Searching for the best lower bound from a fixed number of operators: one Ge–H σ bond and two Ge–S σ bonds of the molecule [GeH3][S][GeH3] with its Ge1–S and S–Ge3 bonds stretched to 5.55 Å

The molecule Ge₂H₆S (SMILES [GeH3][S][GeH3], with its heavy atoms numbered from the left), with its Ge1–S and S–Ge3 bonds stretched from 2.21 to 5.55 Å. Bond lengths in Å: Ge3–H9 1.50. We keep 6 electrons in 6 atom-centred combinations of RHF/def2-SVP orbitals, and freeze the other 80. They are 1 = sp(Ge3→H9), 2 = s(H9), 3 = p(Ge1→S), 4 = p(S→Ge1), 5 = p(S→Ge3), 6 = p(Ge3→S).

Let a_p and b_p remove an up and a down electron from orbital p, and E_pq = a_p†a_q + b_p†b_q. Then H = Σ h_pq E_pq + ½ Σ (pq|rs) (E_pq E_rs − δ_qr E_ps) is defined by these rounded integrals, with h_pq = h_qp and (pq|rs) = (qp|rs) = (rs|pq). Any others are set to zero. That can drop small repulsion integrals, apart from their mean field, which we add to h. With that and the rounding, this H is only a model of the active space. Energies are in millihartree.
h11 = −1261, h22 = −1398, h33 = −715, h44 = −1224, h55 = −1255, h66 = −1171, h12 = −323, h15 = −7, h16 = −85, h25 = 3, h26 = 28, h34 = −29, h56 = −2
(11|11) = 454, (11|22) = 385, (11|33) = 66, (11|44) = 91, (11|55) = 102, (11|66) = 342, (22|22) = 774, (22|33) = 64, (22|44) = 83, (22|55) = 91, (22|66) = 263, (33|33) = 368, (33|44) = 117, (33|55) = 103, (33|66) = 69, (44|44) = 438, (44|55) = 392, (44|66) = 103, (55|55) = 446, (55|66) = 115, (66|66) = 371
(12|12) = 14, (16|16) = 38, (26|26) = 4, (34|34) = 2, (45|45) = 24
(11|12) = 25, (11|15) = 2, (11|16) = 14, (11|26) = −5, (11|56) = −9, (22|12) = 21, (22|15) = 3, (22|16) = 2, (22|25) = −6, (22|26) = −19, (22|56) = −8, (33|16) = 3, (33|34) = −3, (44|16) = 4, (44|26) = 2, (44|34) = 2, (55|16) = 3, (55|26) = 2, (55|34) = 2, (66|16) = 18, (66|25) = 2, (66|26) = 4, (66|56) = −3
(12|26) = −3, (15|16) = −3

E₀ is the lowest energy of this finite-basis H for 6 electrons with total spin 0. ⟨H⟩ is linear in the moments γ_pq = ⟨E_pq⟩ and Γ(pq|rs) = ⟨E_pq E_rs⟩ − δ_qr γ_ps, the spin-free one- and two-electron reduced density matrices (RDMs). As H is real, we can take the state to be real, with γ_pq = γ_qp and Γ(pq|rs) = Γ(rs|pq) = Γ(qp|sr). Minimizing ⟨H⟩ over all values of the moments that meet a chosen set of necessary conditions is a semidefinite program, and gives a lower bound (the variational 2-RDM method, or bootstrap).

Our operators are the excitations E_pq, the triplet excitations M_pq = √6 b_p†a_q, the singlet pairs S_pq = b_q a_p + b_p a_q, the triplet pairs T_pq = √6 a_q a_p, the hole pairs S† and T†, and c_p = √2 a_p and c†. The square roots only clear fractions. Averaging a state over all directions of its spin leaves γ and Γ unchanged, so we always do so, for trial states too. Then γ and Γ determine the averages of our operators' products. Normal ordering gives
⟨E_pq†E_rs⟩ = δ_pr γ_qs + Γ(qp|rs)
⟨S_pq†S_rs⟩ = Γ(pr|qs) + Γ(ps|qr)
⟨T_pq†T_rs⟩ = Γ(pr|qs) − Γ(ps|qr)
For holes, add 2δ_pq w_rs + 2δ_rs w_pq − δ_ps w_rq − δ_rq w_ps to each Γ(pq|rs), where w = δ − γ.

The N-representability conditions that we impose are:
- Sum rules, two for the number of electrons and one for the total spin: Σ γ_pp = 6, Σ_r Γ(pq|rr) = 5γ_pq and Σ_r Γ(pr|rq) = −γ_pq.
- Box bounds: 0 ≤ γ_pp ≤ 2, 0 ≤ Γ(pp|qq) ≤ 4, and any other γ is within ±1 and Γ within ±2.
- ⟨A†A⟩ ≥ 0 for each single operator A above.
- The square O†O has ⟨O†O⟩ ≥ 0 for every real combination O of the operators in a chosen basis, so that their moment matrix ⟨A†B⟩ is positive semidefinite. It has a block for each type of operator, and the constant 1 counts as type E. Complete blocks give the P (S, T), Q (S†, T†) and G (E, M) conditions.

This H is small enough to diagonalize, so we do that first. To make a trial state, we take the main kets of the exact lowest state, and optimize and round their amplitudes. This trial state, which we don't normalize, gives an upper bound. In its kets, pq creates the singlet pair a_p†b_q† + a_q†b_p†, and pp creates a_p†b_p†.
ψ = 50|12 34 56⟩ + 45|22 34 56⟩ + 37|11 34 56⟩ + 21|12 36 45⟩ + 19|22 36 45⟩ + 16|11 36 45⟩ + 10|12 44 56⟩ + 9|22 44 56⟩ − 8|11 25 34⟩ + 7|11 44 56⟩ + 7|12 34 55⟩ + 7|15 22 34⟩ + 6|22 34 55⟩ + 5|11 34 55⟩ + 5|12 33 56⟩ + 5|22 33 56⟩ − 4|11 23 45⟩ + 4|11 33 56⟩ + 4|12 34 66⟩ − 4|25 34 66⟩ + 3|11 34 66⟩ + 3|13 22 45⟩ + 3|22 34 66⟩ + |12 44 66⟩ − |15 34 66⟩ + |16 25 34⟩ − |23 45 66⟩
Its energy is U ≈ −5186.249, and its correlation energy, counted from the determinant of its most occupied natural orbitals, is 223. The orbitals hold 0.93, 1.08, 0.98, 1.02, 1.01 and 0.98 electrons. By the gap we mean U minus the lower bound, and by a gain or loss a rise or fall of the lower bound. We also solve with complete blocks beforehand, and use that bound and E₀ to judge our progress and decide when to stop.

We start with these operators in the basis:
Complete blocks: S, T
The bound is then −6492.

We may add 10 operators, and want the smallest gap. We first choose them greedily. At each step we look for single operators or small groups that would rule out the current minimizer, and shortlist them, mainly by cheap estimates that use ψ. We try each candidate by solving again, and keep the one that raises the bound most per operator. Those that we show or work through are picked afterwards: the winner, and a sample that favours large gains and violations. Choices are made before rounding, and ties or very near ties are broken arbitrarily. Gains, losses and computed bounds follow from the rounded gaps, so a very small gain or loss shows as zero. Moments, matrix entries, weights and other diagnostics are each rounded from unrounded values, so they can disagree in the last digits, or show as zero when small. Numbers are computed in floating point unless they are called proved. Proved bounds are rounded outwards, and the windows between them come from the printed numbers, as do percentages. By the minimizer we mean the optimal moments, taken near their analytic centre if they aren't unique.

The dual solution is a certificate: it writes ⟨H⟩ as the bound plus nonnegative terms, such as weighted squares. A term's slack is its value in ψ, so the slacks add up to the gap and show where the bound, or ψ, falls short. In a tight certificate, an operator's square can therefore have a large weight only if the operator nearly annihilates ψ. A certificate's split into squares isn't unique, so squares that we quote in different places can come from different splits. If a square averages to −v at the minimizer, forcing it up to zero should raise the bound by about kv²/2, where k is its stiffness. A new operator often gains more than that, since it allows other squares too. One extra solve gives the stiffness of every square: 1/k = gᵀ(∇²Φ)⁻¹g, where g is the gradient of that average with respect to the independent moments, and Φ = −μ Σ log det is the interior-point solver's barrier, summed over the blocks and scalar inequalities, at the central path's point with μ = gap/200.

Step 1. The gap is 1306. We try 12 candidates, and show 9.
Slack in each block or other part of the certificate, leaving out any that rounds to zero: single operators 364, S 531, T 411.
Terms with most slack, taking at most one from each block: the square of S12 + 0.29 S11 + 0.27 S22 − 0.07 S26 + … with weight 141 has 354; the square of T45 + 0.03 T46 + … with weight 95 has 192; the square of T16† with weight 90 has 149.
The off-diagonal moments that lower the minimizer's energy most, relative to ψ, are γ16 = 0.97 (0.11 in ψ; coefficient −170 in ⟨H⟩, counting every term with this moment) and γ34 = 0.99 (0.30 in ψ; coefficient −58 in ⟨H⟩).
add | lowest eigenvector of the enlarged matrix | eigenvalue −v | eigenvector's square in ψ | k | kv²/2 | gain
M13, M23 | 0.7 M13 + 0.7 M23 | −3.0 | 0.04 | 47 | 212 | 204
M13, M23, M64 | 0.6 M13 + 0.6 M23 + 0.6 M64 | −5.9 | 0.26 | 4.4 | 77 | 213
M14, M24 | 0.7 M14 + 0.7 M24 | −3.0 | 0.04 | 63 | 284 | 197
M14, M24, M63 | 0.6 M14 + 0.6 M24 + 0.6 M63 | −5.9 | 0.66 | 4.2 | 73 | 206
M15, M25 | 0.7 M15 + 0.7 M25 | −3.0 | 0.03 | 59 | 266 | 183
M15, M25, M65 | 0.6 M15 + 0.6 M25 + 0.6 M65 | −5.8 | 0.15 | 4.8 | 81 | 233
S11†, S12† | 0.7 S11† + 0.7 S12† | −2.0 | 0.01 | 190 | 380 | 347
S12†, S22† | 0.7 S12† + 0.7 S22† | −2.0 | 0.04 | 320 | 640 | 403
T16†, T26† | 0.7 T16† + 0.7 T26† | −3.0 | 0.03 | 110 | 495 | 358
We keep S12† and S22†. The operator S12† + 1.1 S22† puts an electron into the bonding combination of sp(Ge3→H9) and s(H9), φ1 + 1.1φ2 (where φ_p is orbital p), which already holds 1.98 electrons. So its square averages to only 0.039 in ψ, against 1.2 for S12† alone. The new certificate has S12† in the square of S12† + 0.93 S22†, with weight 111, and its cross terms with S12† supply −412 of the coefficient −646 of γ12 in ⟨H⟩.

Step 2. The gap is 903. We try 16 candidates, and show 8.
Terms with most slack: the square of T45 + 0.05 T35 + … with weight 100 has 204; the square of T16† with weight 82 has 134.
(a) The minimizer has Γ(11|12) = 0.04 (0.44 in ψ; coefficient 50 in ⟨H⟩), Γ(11|11) = 0.00 (0.34 in ψ), γ11 = 1.00, γ12 = 0.90, γ22 = 1.00, Γ(11|22) = 0.42 and Γ(12|21) = 0.42. For O = S11† + 0.8 S12†,
⟨O†O⟩ = [4 − 4γ11 + 2Γ(11|11)] + 0.64[2 − γ11 − γ22 + Γ(11|22) + Γ(12|21)] + 1.6[2Γ(11|12) − 2γ12] = 0.00 + 0.54 − 2.75 = −2.21, against 0.02 in ψ.
Adding S11† would give the enlarged matrix the lowest eigenvalue −1.5, whose eigenvector's square has stiffness 86, which suggests a gain of 97. It gains 101.
(b) The minimizer has γ26 = 0.74 (−0.05 in ψ; coefficient 56 in ⟨H⟩), Γ(22|66) = 0.02 (1.06 in ψ), γ66 = 1.00, Γ(22|22) = 0.48, Γ(22|26) = 0.07 and Γ(26|62) = 0.01. For O = S26† + 0.7 S22†,
⟨O†O⟩ = [2 − γ22 − γ66 + Γ(22|66) + Γ(26|62)] + 0.49[4 − 4γ22 + 2Γ(22|22)] + 1.4[2Γ(22|26) − 2γ26] = 0.03 + 0.47 − 1.88 = −1.38, against 0.88 in ψ.
Adding S26† would give eigenvalue −1.5 and stiffness 36, so we expect 41. It gains 27.
Gains from other candidates: E11, E33 and E66 → 159; M14 and M24 → 37; M14, M24 and M64 → 68; S11† and S16† → 145; S16† → 15; T16† and T26† → 153.
We keep S11†, which puts a singlet pair into sp(Ge3→H9). The operator S11† + 1.1 S12† puts an electron into the bonding combination of sp(Ge3→H9) and s(H9), φ1 + 1.1φ2, which already holds 1.98 electrons. So its square averages to only 0.051 in ψ, against 1.0 for S11† alone. The new certificate has S11† in the square of S12† + 0.73 S11† + 0.5 S22†, with weight 71, and its cross terms with S11† supply −208 of the coefficient −646 of γ12 in ⟨H⟩.

Step 3. The gap is 802. We try 16 candidates, and show 6.
Slack by part: single operators 211, S 194, S† 1, T 396.
Off the diagonal, the energy is lowered most by γ16 = 0.70 (0.11 in ψ; coefficient −170 in ⟨H⟩) and γ34 = 0.77 (0.30 in ψ; coefficient −58 in ⟨H⟩).
The minimizer has Γ(12|22) = 0.41 (0.54 in ψ; coefficient 42 in ⟨H⟩) and Γ(22|22) = 0.33 (0.49 in ψ). For A = S66†, B = S22† and C = S12†,
⟨A†A⟩ = 4 − 4γ66 + 2Γ(66|66) = 0
⟨A†B⟩ = 2Γ(26|26) = −0.11, ⟨B†B⟩ = 4 − 4γ22 + 2Γ(22|22) = 0.65
⟨A†C⟩ = 2Γ(16|26) = −0.13, ⟨B†C⟩ = −2γ12 + 2Γ(12|22) = −0.80, ⟨C†C⟩ = 2 − γ11 − γ22 + Γ(11|22) + Γ(12|21) = 1.00
So O = A + 0.8B + 0.6C has ⟨O†O⟩ = −0.32, against 0.10 in ψ.
Adding S66† would give eigenvalue −0.20 and stiffness 49, so we expect 1. It gains 1.
Other candidates:
add | eigenvector | −v | in ψ | k | kv²/2 | gain
M14, M24, M64 | 0.6 M14 + 0.6 M24 + 0.5 M64 | −4.5 | 0.20 | 4.1 | 42 | 40
S15† | 0.6 S15† − 0.6 S12† − 0.5 S22† − 0.2 S11† | −0.13 | 0.23 | 17 | <1 | 0
S16† | 0.7 S16† + 0.6 S11† + 0.2 S12† − 0.1 S22† | −1.3 | 0.27 | 49 | 41 | 44
S25† | 0.7 S12† + 0.5 S22† + 0.4 S11† − 0.3 S25† | −0.11 | 0.050 | 35 | <1 | 0
T12†, T16†, T26† | 0.7 T26† + 0.5 T16† − 0.4 T12† | −2.9 | 0.05 | 91 | 383 | 200
We keep T12†, T16† and T26†. The operator T16† + 1.1 T26† puts an electron into the bonding combination of sp(Ge3→H9) and s(H9), φ1 + 1.1φ2, which already holds 1.98 electrons. So its square averages to only 0.062 in ψ, against 1.6 for T16† alone. The new certificate has T16† in the square of T16† + 0.86 T26† − 0.33 T12†, with weight 34, and its cross terms with T16† supply −178 of the coefficient −646 of γ12 in ⟨H⟩.

Step 4. The gap is 602. We try 20 candidates, and show 7.
Terms with most slack: the square of T45 + … with weight 70 has 140; the square of S16 + 0.72 S26 − 0.22 S22 + 0.12 S11 + … with weight 82 has 123.
(a) The minimizer has γ34 = 0.98 (0.30 in ψ; coefficient −58 in ⟨H⟩). For A = T35† and B = T45†,
⟨A†A⟩ = 6 − 3γ33 − 3γ55 + Γ(33|55) − Γ(35|53) = 0.04
⟨A†B⟩ = −3γ34 + Γ(34|55) − Γ(35|54) = −2.93, ⟨B†B⟩ = 6 − 3γ44 − 3γ55 + Γ(44|55) − Γ(45|54) = 0
So O = A + B has ⟨O†O⟩ = −5.8, against 1.7 in ψ.
Adding T35† and T45† would give eigenvalue −2.9 and stiffness 17, so we expect 71. They gain 52, though neither helps alone.
(b) The minimizer has γ34 = 0.98 (0.30 in ψ; coefficient −58 in ⟨H⟩), Γ(33|44) = 0.00 (0.97 in ψ), γ33 = 1.00, γ44 = 1, Γ(34|43) = 0.00, Γ(34|44) = 0.00 and Γ(44|44) = 0. For O = S34† + S44†,
⟨O†O⟩ = [2 − γ33 − γ44 + Γ(33|44) + Γ(34|43)] + [4 − 4γ44 + 2Γ(44|44)] + 2[2Γ(34|44) − 2γ34] = 0.00 + 0.00 − 3.92 = −3.92, against 1.2 in ψ.
Adding S34† and S44† would give eigenvalue −2.0 and stiffness 34, so we expect 68. They gain 52, and separately they gain 0 and 0.
(c) The minimizer has Γ(33|66) = 1.99 (0.96 in ψ) and Γ(33|44) = 0.00 (0.97 in ψ). For A = E66, B = E33, C = E44 and D = E11,
⟨A†A⟩ = γ66 + Γ(66|66) = 1.01
⟨A†B⟩ = Γ(33|66) = 1.99, ⟨B†B⟩ = γ33 + Γ(33|33) = 1.00
⟨A†C⟩ = Γ(44|66) = 1.83, ⟨B†C⟩ = Γ(33|44) = 0.00, ⟨C†C⟩ = γ44 + Γ(44|44) = 1
⟨A†D⟩ = Γ(11|66) = 0.01, ⟨B†D⟩ = Γ(11|33) = 1.60, ⟨C†D⟩ = Γ(11|44) = 1.56, ⟨D†D⟩ = γ11 + Γ(11|11) = 1.00
So O = A − 0.9B − 0.9C + 0.8D has ⟨O†O⟩ = −8.1, against 0.28 in ψ.
Adding E11, E33, E44 and E66 would give eigenvalue −2.5 and stiffness 92, so we expect 288. They gain 154.
Gains from other candidates: E11, E22 and E55 → 69; E33, E44 and E66 → 101; M51, M52 and M56 → 2; S33†, S34† and S44† → 52.
We keep E11, E33, E44 and E66. To see why E44 and E11 go together, note that E44|12 34 56⟩ = E11|12 34 56⟩. So this ket of ψ is annihilated by E44 − E11. Its square averages to 0.45 in ψ, against 1.1 for E44 alone. The new certificate has E11 in the square of E44 − 0.86 E66 − 0.55 E11 + 0.3 E33, with weight 68.

With 10 operators added, the bound is −5634 and the gap is 448.

Later choices can make earlier ones redundant, so we next try swaps. We take out each of the added operators in turn, try up to 20 likely others in its place, and list the best of them. For up to seven rounds we make the best swap, unless it gains very little. After the first round, a table may show only the best swap and a random sample of the others.

Swap 1. The gap is 448.
Slack by part: single operators 207, E 16, S 83, S† 1, T 137, T† 4.
Off the diagonal, the energy is lowered most by γ34 = 0.64 (0.30 in ψ; coefficient −58 in ⟨H⟩).
take out | gap without it | put in | gap then
E11 | 501 | E55 | 418
E33 | 494 | E55 | 331
E44 | 520 | 1 | 458
E66 | 522 | E55 | 393
S11† | 523 | E55 | 306
S12† | 826 | E55 | 582
S22† | 617 | E55 | 455
T12† | 521 | E55 | 309
T16† | 555 | E55 | 338
T26† | 576 | E55 | 347
Without S11†, the minimizer has Γ(11|55) = 1.90 (0.93 in ψ), γ11 = 1.01, γ55 = 1.00, Γ(11|11) = 0.02 and Γ(55|55) = 0.00. For O = E11 − E55,
⟨O†O⟩ = [γ11 + Γ(11|11)] + [γ55 + Γ(55|55)] − 2Γ(11|55) = 1.03 + 1.00 − 3.80 = −1.77, against 0.43 in ψ.
We swap S11† for E55.

Swap 2. The gap is 306.
Slack by part: single operators 58, E 60, S 90, T 85, T† 13.
take out | gap without it | put in | gap then
E11 | 460 | 1 | 134.4
E55 | 523 | E22 | 438
E66 | 429 | 1 | 130.7
S22† | 584 | 1 | 175.0
T16† | 354 | 1 | 122.6
T26† | 363 | 1 | 117.2
Without T26†, the minimizer has Γ(44|55) = 0.42 (1.03 in ψ), γ44 = 1.11, γ55 = 1.10, Γ(44|44) = 0.22 and Γ(55|55) = 0.20. For O = E44 + E55 − 1.8,
⟨O†O⟩ = [γ44 + Γ(44|44)] + [γ55 + Γ(55|55)] + 3.24 + 2Γ(44|55) − 3.6γ44 − 3.6γ55 = 1.33 + 1.30 + 3.24 + 0.84 − 4.00 − 3.96 = −1.25, against 0.10 in ψ.
We swap T26† for the constant.

Swap 3. The gap is 117.2.
Slack by part: E 11, S 64, S† 1, T 38, T† 3.
Off the diagonal, the energy is lowered most by γ16 = 0.29 (0.11 in ψ; coefficient −170 in ⟨H⟩), γ34 = 0.74 (0.30 in ψ; coefficient −58 in ⟨H⟩), Γ(22|56) = 1.02 (0.23 in ψ; coefficient −16 in ⟨H⟩) and Γ(11|56) = 0.84 (0.20 in ψ; coefficient −18 in ⟨H⟩).
take out | gap without it | put in | gap then
1 | 363 | E22 | 117.2
E55 | 591 | E22 | 117.2
E66 | 139.9 | E65 | 115.7
S22† | 175.6 | E12 | 120.9
T12† | 137.6 | E16 | 115.0
Without T12†, the minimizer has Γ(16|44) = 0.84 (0.11 in ψ; coefficient 8 in ⟨H⟩), γ44 = 1.04, γ66 = 0.81, Γ(16|61) = −0.64, Γ(16|66) = −0.05, Γ(44|44) = 0.09, Γ(44|66) = 0.94 and Γ(66|66) = 0.06. For O = E16 − 0.8 E44 + 0.6 E66,
⟨O†O⟩ = [γ66 + Γ(16|61)] + 0.64[γ44 + Γ(44|44)] + 0.36[γ66 + Γ(66|66)] − 1.6Γ(16|44) + 1.2Γ(16|66) − 0.96Γ(44|66) = 0.17 + 0.72 + 0.31 − 1.34 − 0.06 − 0.90 = −1.10, against 0.46 in ψ.
We swap T12† for E16.

Swap 4. The gap is 115.0.
take out | gap without it | put in | gap then
1 | 349 | E22 | 115.0
E11 | 139.1 | E22 | 115.0
E16 | 137.6 | T12† | 117.2
E33 | 371 | E22 | 115.0
T16† | 115.0 | E43 | 97.2
Without T16†, the minimizer has γ34 = 0.76 (0.30 in ψ; coefficient −58 in ⟨H⟩), Γ(34|43) = −0.15 (0.63 in ψ; coefficient 2 in ⟨H⟩), γ33 = 0.99, γ44 = 1.08, Γ(33|33) = 0.01, Γ(33|34) = 0.06, Γ(33|44) = 1.05, Γ(34|44) = 0.26 and Γ(44|44) = 0.15. For O = E44 − 0.8 E43 − 0.7 E33,
⟨O†O⟩ = [γ44 + Γ(44|44)] + 0.64[γ33 + Γ(34|43)] + 0.49[γ33 + Γ(33|33)] − 1.6[γ34 + Γ(34|44)] − 1.4Γ(33|44) + 1.12Γ(33|34) = 1.23 + 0.54 + 0.49 − 1.63 − 1.47 + 0.07 = −0.77, against 0.55 in ψ.
We swap T16† for E43.

Swap 5. The gap is 97.2.
Terms with most slack: the square of S22 − 0.85 S26 − 0.34 S12 + 0.32 S66 + … with weight 21 has 20; the square of T26 − 0.72 T15 + 0.62 T16 − 0.62 T25 + … with weight 3.7 has 18; the square of E44 + 0.96 E55 + 0.76 E33 − 2.15 + … with weight 93 has 13.
take out | gap without it | put in | gap then
E33 | 357 | E22 | 97.2
E44 | 559 | E22 | 97.2
E55 | 551 | E22 | 97.2
E66 | 116.8 | E22 | 97.2
S12† | 150.3 | E12 | 94.1
S22† | 150.3 | E12 | 94.1
Without S12†, the minimizer has Γ(11|66) = 0.61 (0.90 in ψ) and Γ(11|12) = 0.53 (0.44 in ψ; coefficient 50 in ⟨H⟩). For A = E11, B = E12, C = E66 and D = 1,
⟨A†A⟩ = γ11 + Γ(11|11) = 1.52
⟨A†B⟩ = γ12 + Γ(11|12) = 1.530, ⟨B†B⟩ = γ22 + Γ(12|21) = 1.55
⟨A†C⟩ = Γ(11|66) = 0.61, ⟨B†C⟩ = Γ(12|66) = 0.67, ⟨C†C⟩ = γ66 + Γ(66|66) = 0.69
⟨A†D⟩ = γ11 = 1.158, ⟨B†D⟩ = γ12 = 1.00, ⟨C†D⟩ = γ66 = 0.67, ⟨D†D⟩ = 1
So O = A − 0.7B + 0.4C − 0.7D has ⟨O†O⟩ = −0.17, against 0.037 in ψ.
We swap S12† for E12.

Swap 6. The gap is 94.1.
take out | gap without it | put in | gap then
E11 | 140.4 | E22 | 94.1
E16 | 120.0 | E26 | 92.1
E43 | 113.2 | E26 | 88.0
E66 | 244.1 | E22 | 94.1
S22† | 94.1 | E26 | 73.3
Without S22†, the minimizer has Γ(26|55) = 0.32 (−0.05 in ψ; coefficient 4 in ⟨H⟩) and Γ(16|55) = 0.41 (0.11 in ψ; coefficient 6 in ⟨H⟩). For A = E26, B = E16, C = E55 and D = E44,
⟨A†A⟩ = γ66 + Γ(26|62) = 0.40
⟨A†B⟩ = Γ(16|62) = −0.52, ⟨B†B⟩ = γ66 + Γ(16|61) = 0.40
⟨A†C⟩ = Γ(26|55) = 0.32, ⟨B†C⟩ = Γ(16|55) = 0.41, ⟨C†C⟩ = γ55 + Γ(55|55) = 1.22
⟨A†D⟩ = Γ(26|44) = −0.26, ⟨B†D⟩ = Γ(16|44) = 0.14, ⟨C†D⟩ = Γ(44|55) = 1.07, ⟨D†D⟩ = γ44 + Γ(44|44) = 1.14
So O = A + 0.9B − 0.8C + 0.6D has ⟨O†O⟩ = −1.3, against 0.06 in ψ.
We swap S22† for E26.

Swap 7. The gap is 73.3.
take out | gap without it | put in | gap then
1 | 393 | E22 | 73.3
E11 | 129.9 | E22 | 73.3
E12 | 138.5 | E21 | 105.9
E16 | 92.1 | E61 | 80.1
E26 | 94.1 | E65 | 82.5
E33 | 509 | E22 | 73.3
E43 | 88.0 | E21 | 78.0
E44 | 754 | E22 | 73.3
E55 | 734 | E22 | 73.3
E66 | 235.3 | E22 | 73.3
These swaps would gain very little, if anything, so we stop.

A greedy search favours the blocks that it has already opened. So for each block that lacks more than 6 operators at the start, we also try filling it first, and using the others only once it stops gaining. In both stages we undo any last steps that gain little per operator. These are the operators picked, with the gap after each:
Block E first: E12, E22, E33 and E55 → 887; E44 → 464; the constant → 175.2; E11 → 134.9; E16 and E26 → 88.0; E43 → 73.3.
Block M first: M13 and M23 → 1102; M15 and M25 → 920; M14, M24 and M64 → 680; M65 → 637; M63 → 620.
Block S† first: S12† and S22† → 903; S11† → 802; S16†, S26† and S66† → 628; S34† and S44† → 603; T16† and T26† → 549.
Block T† first: T16† and T26† → 948; T12† → 928; T15† → 914; S12† and S22† → 608; E11, E22, E44 and E55 → 307.
We also try a beam search, with a tighter shortlist. It extends each basis by only its most promising candidates, and keeps the best four such bases of each size, counting those with equal gaps as one. It picks these, with the gap after each: M14 and M24 → 1109; E11, E22, E44 and E55 → 541; E33 → 332; the constant → 193.3; E12 → 134.4; E26 → 110.8.

We can also work downwards, by completing blocks and then repeatedly dropping the new operators that the certificate needs least, until few enough are left:
blocks completed | new operators | gap with them all | left after pruning | gap
E | 37 | 15.98 | 1, E11, E12, E16, E21, E22, E26, E33, E43, E66 | 72.5
all | 121 | 5.08 | 1, E11, E22, E33, E43, E66, M12, M22, S12†, S22† | 122.4
We also try completing block M, block S† or block T†, but even that doesn't beat the greedy choice, so we don't prune them.

The best choice that we kept is the constant, E11, E12, E16, E21, E22, E26, E33, E43 and E66, with a gap of 72.5 against the greedy 448. It has 3 operators in common with the greedy choice.

Completing every block, which gives all of P, Q and G, would leave a gap of 5.08. Adding the T1 and T2 conditions as well, ⟨O†O + OO†⟩ ≥ 0 for every cubic O, would leave 1.422.

The sum-of-squares certificate for the conditions that we chose, rounded to rational numbers and verified in exact arithmetic, proves E₀ ≥ −5258.8. These are some of its main squares:
weight | operator | slack
523 | E22 + 0.53 E11 + 0.42 E66 − 2.21 + … | 5
205 | E11 + 0.61 E66 + 0.41 E21 − 1.8 + … | 3
75 | S16 − 0.7 S26 − 0.19 S66 + 0.14 S12 + … | 3
62 | S12 − 0.65 S22 − 0.64 S11 + 0.04 S15 + … | 1
49 | S15 − 0.87 S25 − 0.17 S56 − 0.09 S26 + … | 2
45 | S14 − 0.97 S24 − 0.18 S46 − 0.05 S45 + … | 1
The sum E11 + E22 counts the electrons in sp(Ge3→H9) and s(H9) together, and that number fluctuates much less than its parts: its variance is 0.015 in ψ, against 0.40 for E22 alone.

With the trial state, we have proved −5258.8 ≤ E₀ ≤ −5186.2, a window of 72.6, or 33% of ψ's correlation energy. Our earlier diagonalization gave E₀ ≈ −5187.5, so the lower bound is off by 71.3 and the upper by 1.3.